Casimir bounds for a Heisenberg magnet on a graph of twelve sites and 17 bonds

Site i has spin sᵢ and spin vector Sᵢ (ħ = 1). Enclose the lowest eigenvalue E₀ of
  (a) H = 2S₁·S₂ + 2S₁·S₃ + 2S₂·S₄ + 3S₂·S₅ + 2S₃·S₅ + 2S₃·S₆ + 2S₄·S₇ + 2S₅·S₇ + 2S₅·S₈ + 2S₆·S₈ + 2S₆·S₉ + 2S₇·S₁₀ + 2S₈·S₁₀ + 3S₈·S₁₁ + 2S₉·S₁₁ + 2S₁₀·S₁₂ + 2S₁₁·S₁₂, with all spins 3/2
  (b) H = 2S₁·S₂ + S₁·S₃ + 2S₂·S₄ + 3S₂·S₅ + S₃·S₅ + 3S₃·S₆ + S₄·S₇ + S₅·S₇ + 3S₅·S₈ + S₆·S₈ + S₆·S₉ + 3S₇·S₁₀ + S₈·S₁₀ + 3S₈·S₁₁ + 2S₉·S₁₁ + S₁₀·S₁₂ + 2S₁₁·S₁₂, with all spins 1

Bounds are rounded outwards (lower ones down, upper ones up). Percentages come from the rounded numbers as printed.

(a) Giving each term its own lowest eigenvalue, E₀ ≥ −135. Larger blocks can do better, and the addition of angular momenta solves some of them.

If the spins of two groups of sites add up to p ≥ q, the scalar product of their spin vectors is at least −q(p + 1). Allowing stars (a site with some of its neighbours), write H as the sum of the left sides in
  S₁·S₃ ≥ −(3/2)·(5/2) = −15/4
  S₄·S₇ ≥ −15/4
  S₆·S₉ ≥ −15/4
  S₁₀·S₁₂ ≥ −15/4
  2S₂·(S₁ + S₄ + S₅) ≥ −2·(3/2)·(11/2) = −33/2
  S₃·(S₁ + S₅ + S₆) ≥ −(3/2)·(11/2) = −33/4
  S₅·(S₂ + S₃ + S₇ + S₈) ≥ −(3/2)·7 = −21/2
  S₆·(S₃ + S₈ + S₉) ≥ −33/4
  S₇·(S₄ + S₅ + S₁₀) ≥ −33/4
  S₈·(S₅ + S₆ + S₁₀ + S₁₁) ≥ −21/2
  S₁₀·(S₇ + S₈ + S₁₂) ≥ −33/4
  2S₁₁·(S₈ + S₉ + S₁₂) ≥ −33/2
The shared terms add up: 1 + 1 = 2 for S₁·S₃, S₄·S₇, S₆·S₉, S₁₀·S₁₂, S₃·S₅, S₃·S₆, S₅·S₇, S₅·S₈, S₆·S₈, S₇·S₁₀, S₈·S₁₀; 2 + 1 = 3 for S₂·S₅; 1 + 2 = 3 for S₈·S₁₁. So E₀ ≥ −102. Allowing bipartite blocks (two groups with every bond between them) gains nothing.

For an upper bound, take the state with
  S₃ + S₈ + S₉ + S₁₂ (spin 6) and S₆ + S₁₁ (spin 3) coupled to spin 3 up, with scalar product −21 and ⟨S₃ᶻ⟩ = ⟨S₈ᶻ⟩ = ⟨S₉ᶻ⟩ = ⟨S₁₂ᶻ⟩ = 21/16, ⟨S₆ᶻ⟩ = ⟨S₁₁ᶻ⟩ = −9/8
  S₇ and S₄ + S₅ + S₁₀ (spin 9/2) coupled to spin 3 down, with scalar product −33/4 and ⟨S₄ᶻ⟩ = ⟨S₅ᶻ⟩ = ⟨S₁₀ᶻ⟩ = −11/8, ⟨S₇ᶻ⟩ = 9/8
  S₁ᶻ = −3/2, S₂ᶻ = 3/2
In a group of sites at its largest spin p, Sᵢ acts as sᵢ/p times the group's spin, and an inner bond gives sᵢsⱼ. The moments follow from a rule: if spins p and q are coupled to total spin S with Sᶻ = S, the first has the mean z component [S(S+1) + p(p+1) − q(q+1)]/(2S + 2). A bond between separate factors of the state gives ⟨Sᵢᶻ⟩⟨Sⱼᶻ⟩. This gives ⟨H⟩ = 2·(−3/2)·(3/2) + 2·(−3/2)·(21/16) + 2·(3/2)·(−11/8) + 3·(3/2)·(−11/8) + 2·(21/16)·(−11/8) + 2·(−21/8) + 2·(−11/4) + 2·(−11/4) + 2·(−11/8)·(21/16) + 2·(−21/8) + 2·(−21/8) + 2·(−11/4) + 2·(21/16)·(−11/8) + 3·(−21/8) + 2·(−21/8) + 2·(−11/8)·(21/16) + 2·(−21/8) = −1341/16 = −83.8125.

Hence −102 ≤ E₀ ≤ −83.8125, a gap of 22% of the trial energy's depth below the spectrum's mean (at 0).

(b) Term by term, E₀ ≥ −62.

Allowing stars, write H as the sum of the left sides in
  S₃·S₆ ≥ −1·2 = −2
  S₅·S₈ ≥ −2
  S₇·S₁₀ ≥ −2
  2S₂·(S₁ + S₄ + S₅) ≥ −2·1·4 = −8
  S₃·(S₁ + S₆) ≥ −1·3 = −3
  S₅·(S₂ + S₃ + S₇ + S₈) ≥ −1·5 = −5
  S₆·(S₃ + S₉) ≥ −3
  S₇·(S₄ + S₁₀) ≥ −3
  S₈·(S₅ + S₆ + S₁₀ + S₁₁) ≥ −5
  S₁₀·(S₇ + S₁₂) ≥ −3
  2S₁₁·(S₈ + S₉ + S₁₂) ≥ −8
Here 1 + 1 + 1 = 3 for S₃·S₆, S₅·S₈, S₇·S₁₀; 2 + 1 = 3 for S₂·S₅; 1 + 2 = 3 for S₈·S₁₁. So E₀ ≥ −44. Allowing bipartite blocks gains nothing.

For an upper bound, take the state with
  S₁ + S₄ + S₅ (spin 3) and S₂ coupled to spin 2 up, with scalar product −4 and ⟨S₁ᶻ⟩ = ⟨S₄ᶻ⟩ = ⟨S₅ᶻ⟩ = 8/9, ⟨S₂ᶻ⟩ = −2/3
  S₃ + S₈ + S₉ (spin 3) and S₆ + S₁₁ (spin 2) coupled to spin 1 down, with scalar product −8 and ⟨S₃ᶻ⟩ = ⟨S₈ᶻ⟩ = ⟨S₉ᶻ⟩ = −2/3, ⟨S₆ᶻ⟩ = ⟨S₁₁ᶻ⟩ = 1/2
  S₇ + S₁₂ (spin 2) and S₁₀ coupled to spin 1 down, with scalar product −3 and ⟨S₇ᶻ⟩ = ⟨S₁₂ᶻ⟩ = −3/4, ⟨S₁₀ᶻ⟩ = 1/2
This gives ⟨H⟩ = 2·(−4/3) + (8/9)·(−2/3) + 2·(−4/3) + 3·(−4/3) + (−2/3)·(8/9) + 3·(−4/3) + (8/9)·(−3/4) + (8/9)·(−3/4) + 3·(8/9)·(−2/3) − 4/3 − 4/3 + 3·(−3/2) + (−2/3)·(1/2) + 3·(−4/3) + 2·(−4/3) − 3/2 + 2·(1/2)·(−3/4) = −3677/108 ≤ −34.0462.

Hence −44 ≤ E₀ ≤ −34.0462, a gap of 29% of the trial energy's depth below the spectrum's mean (at 0).